Weighted clusters for a compass–Heisenberg-type model on the fluorite net, K = (−1, −1), J = −0.2

Spins 1/2 with Pauli matrices σ = (X, Y, Z) sit on the infinite fluorite net (eight- and four-coordinated sites). Its 3D cell has three sites (A, B1, B2), and B1(1,0,0) is B1 shifted by (1,0,0) cells. Each cell's eight bonds form two symmetry classes:
class 1, K₁ = −1: x-bonds A–B1, A–B1(1,0,0), A–B1(0,1,0), A–B2, A–B2(−1,0,0), A–B2(0,−1,0) (making sheets)
class 2, K₂ = −1: y-bonds A–B1(0,0,−1), A–B2(0,0,1) (making three-site paths)
H = Σ K σᵞᵢσᵞⱼ + J Σ σᵢ·σⱼ counts each bond once, with J = −0.2. Here γ is the bond's own axis. Bound the ground-state energy per site, e.

Bounds are rounded outwards (lower ones down, upper ones up). Gaps and percentages come from the printed numbers.

Let k₁, k₂ be the means of ⟨σᵞσᵞ⟩ over each class and c₁, c₂ those of ⟨σ·σ⟩ over each class. Then e = −2k₁ − (2/3)k₂ − 0.4 c₁ − (2/15)c₂. One bond is diagonal in Bell states, with levels 1.6, 0.8, −1.2, −1.2. Term by term, e ≥ −(8/3) × 1.2 = −3.2000.

Any state bounds e from above. These repeat a unit along the given cell vectors, perhaps with commuting or disjoint gates on top, so that interval arithmetic can evaluate them on the infinite lattice.
optimized unit | repeated by | e ≤
three unentangled spins | (1,0,0) (0,1,0) (0,0,1) | −2.5333
three spins with 8 commuting gates exp(−iθSᶻSᶻ), one a bond, in local axes | (1,0,0) (0,1,0) (0,0,1) | −2.5637
one 16-site and two 1-site clusters | (2,−1,0) (1,0,2) (1,−2,0) | −2.5536
one 15-site cluster joined by three 4-site and one 3-site gate | (1,0,2) (1,−1,−1) (0,2,1) | −2.5640

For Anderson's cluster bound, spread one cell's total couplings, −6 for k₁, −2 for k₂, −1.2 for c₁ and −0.4 for c₂, over the matching terms in a cluster, to make an operator W. Averaged over its symmetry copies, ⟨W⟩ = 3e in the ground state, so e ≥ λ/3 for its lowest eigenvalue λ. The weights can be tuned, and other terms added with weights that cancel over equivalent places, since neither changes that average. These are six of 50 clusters tried with tuned weights, each the best trade-off of bound and simplicity in its size range, except IV, picked as a weaker contrast:
I, a square with one of its 16 neighbours: A, B1, A(0,0,1), B2(0,0,1), B1(0,0,−1)
II, a square with two of its 16 neighbours: A, B1, A(0,0,1), B2(0,0,1), B1(0,0,−1), B2(0,0,2)
III, a square with four of its 16 neighbours: A, B1, A(0,0,1), B2(0,0,1), B1(0,0,−1), B2(0,0,2), B2, B1(0,0,1)
IV, A with its eight neighbours: A, B1(0,0,−1), B2(0,0,1), B1, B2, B1(1,0,0), B1(0,1,0), B2(−1,0,0), B2(0,−1,0)
V, a square with four of its 16 neighbours and two further sites: A, B1, A(0,0,1), B2(0,0,1), B1(0,0,−1), B2(0,0,2), B2, B1(0,0,1), A(0,0,−1), A(0,0,2)
VI, a square with eight of its 16 neighbours: A, B1, A(0,0,1), B2(0,0,1), B1(0,0,−1), B2(0,0,2), B2, B1(0,0,1), B1(1,0,0), B1(0,1,0), B2(−1,0,1), B2(0,−1,1)

The table has certified lower bounds on e, with the number of free weights in brackets. The gap is from a row's best bound to the best trial state's energy, relative to that energy's magnitude, 2.5640.
cluster | sites | bonds by class | equal weights | tuned weights | added pair terms | added four-site terms | gap | seconds
I | 5 | 2+3 | −2.5827 | −2.5726 (6) | −2.5702 (12) | −2.5698 (18) | 0.23% | 0.1
II | 6 | 2+4 | −2.5732 | −2.5698 (2) | −2.5698 (4) | none free | 0.23% | 0.3
III | 8 | 4+4 | −2.5731 | −2.5667 (4) | −2.5649 (14) | −2.5648 (62) | 0.031% | 0.9
IV | 9 | 6+2 | −2.5961 | none free | none free | none free | 1.3% | 0.1
V | 10 | 6+6 | −2.5705 | −2.5650 (8) | −2.5648 (31) | not run | 0.031% | 2
VI | 12 | 8+4 | −2.5771 | −2.5664 (6) | −2.5645 (27) | not run | 0.020% | 13
On VI, tuned weights close 82% of the gap from −2.5771 and added pair terms 15%. The 8 sites of III beat the 9 of IV by 0.0313.

Number the sites of II from 1 to 6. Each row's terms share its weight evenly.
for | terms | equal weight | mean in a ground state of that W | tuned weight
k₁ | 1–2, 3–4 | −6 | 0.978 | −6
k₂ | 1–4, 2–3 | −1 | 0.108 | −1.3
k₂ | 1–5, 3–6 | −1 | 0.165 | −0.7
c₁ | 1–2, 3–4 | −1.2 | 0.993 | −1.2
c₂ | 1–4, 2–3 | −0.2 | 0.981 | 0
c₂ | 1–5, 3–6 | −0.2 | 0.968 | −0.4
Equal weights let k₂ be 0.108 on 1–4 but 0.165 on the equivalent 1–5. Tuning gives these two terms the weights −0.65 and −0.35, and both means become 0.128 in a mixture of the tuned W's lowest states. With these rounded weights, interval Cholesky factorization proves W ≥ −7.7094, so e ≥ −2.5698.

The best lower bound is the table's entry for VI with added pair terms, whose certificate isn't printed. So −2.5645 ≤ e ≤ −2.5640. Diagonalizing 12 sites with periods (1,1,1) (1,−1,1) (1,−1,−1) gives an uncertified −2.5643.

Retuning cluster V, without added terms, at other values of J gives these bounds, beside its uncertified means:
J | e ≥ | k₁ | k₂ | c₁ | c₂
−0.8 | −4.1569 | 0.99 | 0.07 | 1.00 | 1.00
−0.6 | −3.6255 | 0.99 | 0.08 | 1.00 | 1.00
−0.4 | −3.0946 | 0.99 | 0.09 | 0.99 | 1.00
0 | −2.0378 | 0.98 | 0.12 | 0.98 | 0.44
0.2 | −1.7508 | 0.99 | 0.09 | 0.98 | −0.82
0.6 | −1.6540 | −0.24 | 0.04 | −1.47 | −0.84
Used as a trial state at another J, the original ground state has energy e + (2c₁ + (2/3)c₂)(J + 0.2), which can't be below that row's bound. Since e ≤ −2.5640, J = 0 gives 2c₁ + (2/3)c₂ ≥ (−2.0378 + 2.5640)/0.2 ≥ 2.631 and J = −0.4 gives 2c₁ + (2/3)c₂ ≤ (−3.0946 + 2.5640)/(−0.2) ≤ 2.653.